Ising model on the centred square lattice, with J₁, J₂, J₂′ and J₃

The infinite centred square lattice consists of the integer points (x, y), of type A where x + y is even and B where it is odd, with metric R² = x² + y². Each site has a spin σ = ±1, and H = Σ J σᵢσⱼ, counting each pair once, with couplings labelled by symmetry class.

class | R² | example | pairs per site
1 | 1 | (0,0) to (1,0), A–B | 2
2 | 2 | (0,0) to (1,1), A–A | 1
2′ | 2 | (1,0) to (0,1), B–B | 1
3 | 4 | (0,0) to (2,0), A–A | 1

Bound the ground-state energy per site, E₀, for (J₁, J₂, J₂′, J₃) = (6, 4, −6, 3), (−5, 3, −3, 5), (−4, 2, 1, 2), (3, 2, 1, 1) and (3, −1, 2, 3).

With spatial averages C = ⟨σᵢσⱼ⟩, the energy per site is E = 2J₁C₁ + J₂C₂ + J₂′C₂′ + J₃C₃. An inequality that holds in every state of a small cluster can be averaged over all the cluster's symmetry images. That makes it a linear constraint on these moments in any configuration, periodic or not. Below, a, b, c, … are the values on a cluster's sites, in order, and brackets give the classes of their pairs. Each step adds a constraint that the last optimum violates, and minimizes E again. The steps were picked from a wider search, with the final certificate known.

For (6, 4, −6, 3), E = 12C₁ + 4C₂ − 6C₂′ + 3C₃. Term by term, E ≥ −25 at the moments (C₁, C₂, C₂′, C₃) = (−1, −1, 1, −1).
On the right triangle a (0,0), b (1,0), c (1,1) [ab, bc in class 1; ac in 2], ⟨(a+b+c)²⟩ = 3 + 4C₁ + 2C₂ ≥ 1, as the sum is odd, so L₁ = 1 + 2C₁ + C₂ ≥ 0. It was −2 at the last optimum; now linear programming gives E ≥ −17 at (−1, 1, 1, −1).
On the straight row a (0,0), b (1,0), c (2,0) [ab, bc in 1; ac in 3], (a+b+c)² ≥ 1 gives L₂ = 1 + 2C₁ + C₃ ≥ 0. It was −2; now E ≥ −13 at (0, −1, 1, −1).
On (0,0), (2,0), (1,1) [ac, bc in 2; ab in 3], (a+b+c)² ≥ 1 gives L₃ = 1 + 2C₂ + C₃ ≥ 0. It was −2; now E ≥ −37/3 at (−1/3, −1/3, 1, −1/3).
On the centred square a (1,−1), b (0,0), c (1,0), d (2,0), e (1,1) [ac, bc, cd, ce in 1; ab, ad, be, de in 2; ae, bd in 3], ⟨(a+b+c+d+e)²⟩ = 5 + 8C₁ + 8C₂ + 4C₃ ≥ 1, so L₄ = 1 + 2C₁ + 2C₂ + C₃ ≥ 0. It was −2/3; now E ≥ −12 at (−1/2, 0, 1, 0).
The certificate is E + 12 = 3L₁ + (5/2)L₂ + (1/2)L₄ + 6(1 − C₂′), in which no term is negative. From above, a search of periodic cells suggests σ = +1 only at (0,0), (1,1), (1,3), with periods (2,2), (2,−2) (8-site 2×2 cell). Per cell 12 of 16, 4 of 8, 0 of 8 and 4 of 8 pairs are antiparallel, which matches the optimum, so E₀ = −12.
Relative to the ordering energy (a uniformly random configuration’s energy minus this one’s), 12, the gap went 108%, 42%, 8.3%, 2.8%, 0, and dropping one constraint reopens it to 25% (L₁), 42% (L₂) or 2.8% (L₄). For general couplings the multipliers are J₁ − J₃ on L₁, (J₁ − J₂ + J₃)/2 on L₂, (J₂ + J₃ − J₁)/2 on L₄ and −J₂′ on (1 − C₂′). Varying J₂′ alone, the proof holds for J₂′ ≤ 0. Above 0 the structure is beaten by σ = −1 only where 2x + y ≡ 0, 1 mod 4 (8-site cell), with moments (−1/2, 0, 0, 0).

For (−5, 3, −3, 5), E = −10C₁ + 3C₂ − 3C₂′ + 5C₃. With L₁ to L₄, E ≥ −18 at (1, 0, 1, −1).
On the sites of L₂, (a−b+c)² ≥ 1 gives L₅ = 1 − 2C₁ + C₃ ≥ 0. It was −2; now E ≥ −11 at (1, −1, 1, 1).
On the sites of L₁, (a−b+c)² ≥ 1 gives L₆ = 1 − 2C₁ + C₂ ≥ 0. It was −2; now E ≥ −9 at (1/3, −1/3, 1, −1/3).
On the sites of L₄, ⟨(a+b−c+d+e)²⟩ = 5 − 8C₁ + 8C₂ + 4C₃ ≥ 1, so L₇ = 1 − 2C₁ + 2C₂ + C₃ ≥ 0. It was −2/3; now E ≥ −8 at (1/2, 0, 1, 0).
The certificate is E + 8 = (7/2)L₅ + (3/2)L₇ + 3(1 − C₂′). Take σ = −1 only where x − y ≡ 0 mod 4 (4-site cell). Per cell 4 of 8, 2 of 4, 0 of 4 and 4 of 4 pairs are antiparallel, and the moments are (0, 0, 1, −1), so E₀ = −8.
Relative to the ordering energy, 8, the gap went 125%, 38%, 13%, 0, and dropping one constraint reopens it to 88% (L₅) or 13% (L₇). The simpler choice of σ = +1 everywhere has moments (1, 1, 1, 1), so the certificate's nonzero term is L₇ = 2, and it lies (3/2)·2 = 3 above the lower bound.

For (−4, 2, 1, 2), E = −8C₁ + 2C₂ + C₂′ + 2C₃. With L₁ to L₇, E ≥ −5 at (1, 1, −1, 1).
On (0,0), (1,0), (0,1) [ab, ac in 1; bc in 2′], (b+c−a)² ≥ 1 gives L₈ = 1 − 2C₁ + C₂′ ≥ 0. It was −2; now E ≥ −4 at (1/2, 0, 0, 0).
The certificate is E + 4 = (3/2)L₅ + L₆ + (1/2)L₇ + L₈. Take σ = −1 only where y ≡ 0, 1 mod 4 (8-site cell). Per cell 4 of 16, 4 of 8, 4 of 8 and 4 of 8 pairs are antiparallel, which matches the optimum, so E₀ = −4.
Relative to the ordering energy, 4, the gap went 25%, 0, and dropping one constraint reopens it to 75% (L₅), 25% (L₆), 8.3% (L₇) or 25% (L₈). As C₂′ = −(1/2)L₅ − L₆ + (1/2)L₇ + L₈, any configuration within ε of E₀ has −ε ≤ C₂′ ≤ ε.

For (3, 2, 1, 1), E = 6C₁ + 2C₂ + C₂′ + C₃. With L₁ to L₈, E ≥ −4 at (−1, 1, −1, 1).
On the sites of L₈, (a+b+c)² ≥ 1 gives L₉ = 1 + 2C₁ + C₂′ ≥ 0. It was −2; now E ≥ −3 at (−1/2, 0, 0, 0).
The certificate is E + 3 = L₁ + (1/2)L₂ + (1/2)L₄ + L₉. Take σ = −1 only where 2x + y ≡ 0, 1 mod 4 (8-site cell). Per cell 12 of 16, 4 of 8, 4 of 8 and 4 of 8 pairs are antiparallel, which matches the optimum, so E₀ = −3.
Relative to the ordering energy, 3, the gap went 33%, 0, and dropping one constraint reopens it to 33% (L₁), 33% (L₂), 11% (L₄) or 33% (L₉). For general couplings the multipliers are J₁ − J₂′ − J₃ on L₁, (J₁ − J₂ − J₂′ + J₃)/2 on L₂, (J₂ + J₂′ + J₃ − J₁)/2 on L₄ and J₂′ on L₉. Varying J₃ alone, the proof holds for 0 ≤ J₃ ≤ 2. Below 0 the structure is beaten by σ = −1 on type A and σ = +1 on type B, with moments (−1, 1, 1, 1). Above 2 it is beaten by σ = −1 only at (0,0), (1,0), (1,1), (1,2), with periods (2,2), (2,−2) (8-site 2×2 cell), with moments (0, 0, −1, −1).

For (3, −1, 2, 3), E = 6C₁ − C₂ + 2C₂′ + 3C₃. With L₁ to L₉, E ≥ −6 at (0, 1, −1, −1).
On the sites of L₃, (a+b−c)² ≥ 1 gives L₁₀ = 1 − 2C₂ + C₃ ≥ 0. It was −2; now E ≥ −5 at (0, 0, −1, −1).
The certificate is E + 5 = (5/2)L₂ + (1/2)L₉ + (1/2)L₁₀ + (3/2)(1 + C₂′). Take σ = −1 only at (0,0), (1,0), (1,1), (1,2), with periods (2,2), (2,−2) (8-site 2×2 cell). Per cell 8 of 16, 4 of 8, 8 of 8 and 8 of 8 pairs are antiparallel, which matches the optimum, so E₀ = −5.
Relative to the ordering energy, 5, the gap went 20%, 0, and dropping one constraint reopens it to 20% (L₉) or 20% (L₁₀). Dropping just L₂ costs nothing. As C₁ = (1/2)L₉ − (1/2)(1 + C₂′), any configuration within ε of E₀ has −(1/3)ε ≤ C₁ ≤ ε.

The searches whose results were kept took 0.5 s.